Supersymmetric fermions on a graph of seven sites and ten bonds

Spinless fermions may not occupy both ends of a bond, and the bonds are 1–2, 1–3, 2–3, 3–4, 3–5, 3–6, 4–6, 5–6, 5–7, 6–7. Pᵢ projects on the states with all neighbours of i empty, and H = Σᵢ λᵢ²Pᵢ + Σ λᵢλⱼ(Pᵢc†ᵢcⱼPⱼ + h.c.), the second sum over bonds. Find the lowest eigenvalue E₀, and the particle numbers N at which it occurs, for
  (a) λ = (3, 1, 3, 1, 3, 1, 1)
  (b) λ = (1, 1, 1, 3, 1, 1, 1)
  (c) λ = (2, 2, 1, 1, 1, 2, 1)
  (d) λ = (1, 1, 1, 1, 1, 1, 1)

(a) Q = Σ λᵢcᵢPᵢ has Q² = 0 and QQ† + Q†Q = H. So H ≥ 0, and Q pairs every state of positive energy with one of the other parity. Counting configurations by N gives Witten's index 1 − 7 + 11 − 4 = 1, so E₀ = 0. With kets listing the occupied sites, created in ascending order, Q|i⟩ = λᵢ|∅⟩ and
  Q|14⟩ = −|1⟩ + 3|4⟩; Q|15⟩ = −3|1⟩ + 3|5⟩; Q|16⟩ = −|1⟩ + 3|6⟩; Q|17⟩ = −|1⟩ + 3|7⟩; Q|24⟩ = −|2⟩ + |4⟩; Q|25⟩ = −3|2⟩ + |5⟩; Q|26⟩ = −|2⟩ + |6⟩; Q|27⟩ = −|2⟩ + |7⟩; Q|37⟩ = −|3⟩ + 3|7⟩; Q|45⟩ = −3|4⟩ + |5⟩; Q|47⟩ = −|4⟩ + |7⟩
  Q|145⟩ = 3|14⟩ − |15⟩ + 3|45⟩; Q|147⟩ = |14⟩ − |17⟩ + 3|47⟩; Q|245⟩ = 3|24⟩ − |25⟩ + |45⟩; Q|247⟩ = |24⟩ − |27⟩ + |47⟩
On N = 1 to 3, Q has the ranks 1, 6, 4, whatever the λ, as rescaling each ket by the product of its λᵢ shows. A sector has as many zero-energy states as configurations, minus the ranks of Q into it and out of it. At N = 2 the number of zero-energy states is 11 − 6 − 4 = 1, namely −|14⟩ − 3|15⟩ + 11|16⟩ − |17⟩ + 3|24⟩ + 9|25⟩ − 33|26⟩ + 3|27⟩. On that state Q gives the coefficients 1 + 9 − 11 + 1 on |1⟩, −3 − 27 + 33 − 3 on |2⟩, −3 + 3 on |4⟩, −9 + 9 on |5⟩, 33 − 33 on |6⟩, −3 + 3 on |7⟩, and Q† gives −3 + 3 on |145⟩, −1 + 1 on |147⟩, 9 − 9 on |245⟩, 3 − 3 on |247⟩. All these sums vanish. So E₀ = 0, and it occurs only at N = 2.

(b) Now
  Q|14⟩ = −3|1⟩ + |4⟩; Q|15⟩ = −|1⟩ + |5⟩; Q|16⟩ = −|1⟩ + |6⟩; Q|17⟩ = −|1⟩ + |7⟩; Q|24⟩ = −3|2⟩ + |4⟩; Q|25⟩ = −|2⟩ + |5⟩; Q|26⟩ = −|2⟩ + |6⟩; Q|27⟩ = −|2⟩ + |7⟩; Q|37⟩ = −|3⟩ + |7⟩; Q|45⟩ = −|4⟩ + 3|5⟩; Q|47⟩ = −|4⟩ + 3|7⟩
  Q|145⟩ = |14⟩ − 3|15⟩ + |45⟩; Q|147⟩ = |14⟩ − 3|17⟩ + |47⟩; Q|245⟩ = |24⟩ − 3|25⟩ + |45⟩; Q|247⟩ = |24⟩ − 3|27⟩ + |47⟩
On N = 1 to 3, Q has the ranks 1, 6, 4. At N = 2 the number of zero-energy states is 11 − 6 − 4 = 1, namely −3|14⟩ − |15⟩ + 11|16⟩ − |17⟩ + 3|24⟩ + |25⟩ − 11|26⟩ + |27⟩. On that state Q gives the coefficients 9 + 1 − 11 + 1 on |1⟩, −9 − 1 + 11 − 1 on |2⟩, −3 + 3 on |4⟩, −1 + 1 on |5⟩, 11 − 11 on |6⟩, −1 + 1 on |7⟩, and Q† gives −3 + 3 on |145⟩, −3 + 3 on |147⟩, 3 − 3 on |245⟩, 3 − 3 on |247⟩. All these sums vanish. So E₀ = 0, and it occurs only at N = 2.

(c) Now
  Q|14⟩ = −|1⟩ + 2|4⟩; Q|15⟩ = −|1⟩ + 2|5⟩; Q|16⟩ = −2|1⟩ + 2|6⟩; Q|17⟩ = −|1⟩ + 2|7⟩; Q|24⟩ = −|2⟩ + 2|4⟩; Q|25⟩ = −|2⟩ + 2|5⟩; Q|26⟩ = −2|2⟩ + 2|6⟩; Q|27⟩ = −|2⟩ + 2|7⟩; Q|37⟩ = −|3⟩ + |7⟩; Q|45⟩ = −|4⟩ + |5⟩; Q|47⟩ = −|4⟩ + |7⟩
  Q|145⟩ = |14⟩ − |15⟩ + 2|45⟩; Q|147⟩ = |14⟩ − |17⟩ + 2|47⟩; Q|245⟩ = |24⟩ − |25⟩ + 2|45⟩; Q|247⟩ = |24⟩ − |27⟩ + 2|47⟩
On N = 1 to 3, Q has the ranks 1, 6, 4. At N = 2 the number of zero-energy states is 11 − 6 − 4 = 1, namely −2|14⟩ − 2|15⟩ + 3|16⟩ − 2|17⟩ + 2|24⟩ + 2|25⟩ − 3|26⟩ + 2|27⟩. On that state Q gives the coefficients 2 + 2 − 6 + 2 on |1⟩, −2 − 2 + 6 − 2 on |2⟩, −4 + 4 on |4⟩, −4 + 4 on |5⟩, 6 − 6 on |6⟩, −4 + 4 on |7⟩, and Q† gives −2 + 2 on |145⟩, −2 + 2 on |147⟩, 2 − 2 on |245⟩, 2 − 2 on |247⟩. All these sums vanish. So E₀ = 0, and it occurs only at N = 2.

(d) Now
  Q|14⟩ = −|1⟩ + |4⟩; Q|15⟩ = −|1⟩ + |5⟩; Q|16⟩ = −|1⟩ + |6⟩; Q|17⟩ = −|1⟩ + |7⟩; Q|24⟩ = −|2⟩ + |4⟩; Q|25⟩ = −|2⟩ + |5⟩; Q|26⟩ = −|2⟩ + |6⟩; Q|27⟩ = −|2⟩ + |7⟩; Q|37⟩ = −|3⟩ + |7⟩; Q|45⟩ = −|4⟩ + |5⟩; Q|47⟩ = −|4⟩ + |7⟩
  Q|145⟩ = |14⟩ − |15⟩ + |45⟩; Q|147⟩ = |14⟩ − |17⟩ + |47⟩; Q|245⟩ = |24⟩ − |25⟩ + |45⟩; Q|247⟩ = |24⟩ − |27⟩ + |47⟩
On N = 1 to 3, Q has the ranks 1, 6, 4. At N = 2 the number of zero-energy states is 11 − 6 − 4 = 1, namely −|14⟩ − |15⟩ + 3|16⟩ − |17⟩ + |24⟩ + |25⟩ − 3|26⟩ + |27⟩. On that state Q gives the coefficients 1 + 1 − 3 + 1 on |1⟩, −1 − 1 + 3 − 1 on |2⟩, −1 + 1 on |4⟩, −1 + 1 on |5⟩, 3 − 3 on |6⟩, −1 + 1 on |7⟩, and Q† gives −1 + 1 on |145⟩, −1 + 1 on |147⟩, 1 − 1 on |245⟩, 1 − 1 on |247⟩. All these sums vanish. So E₀ = 0, and it occurs only at N = 2.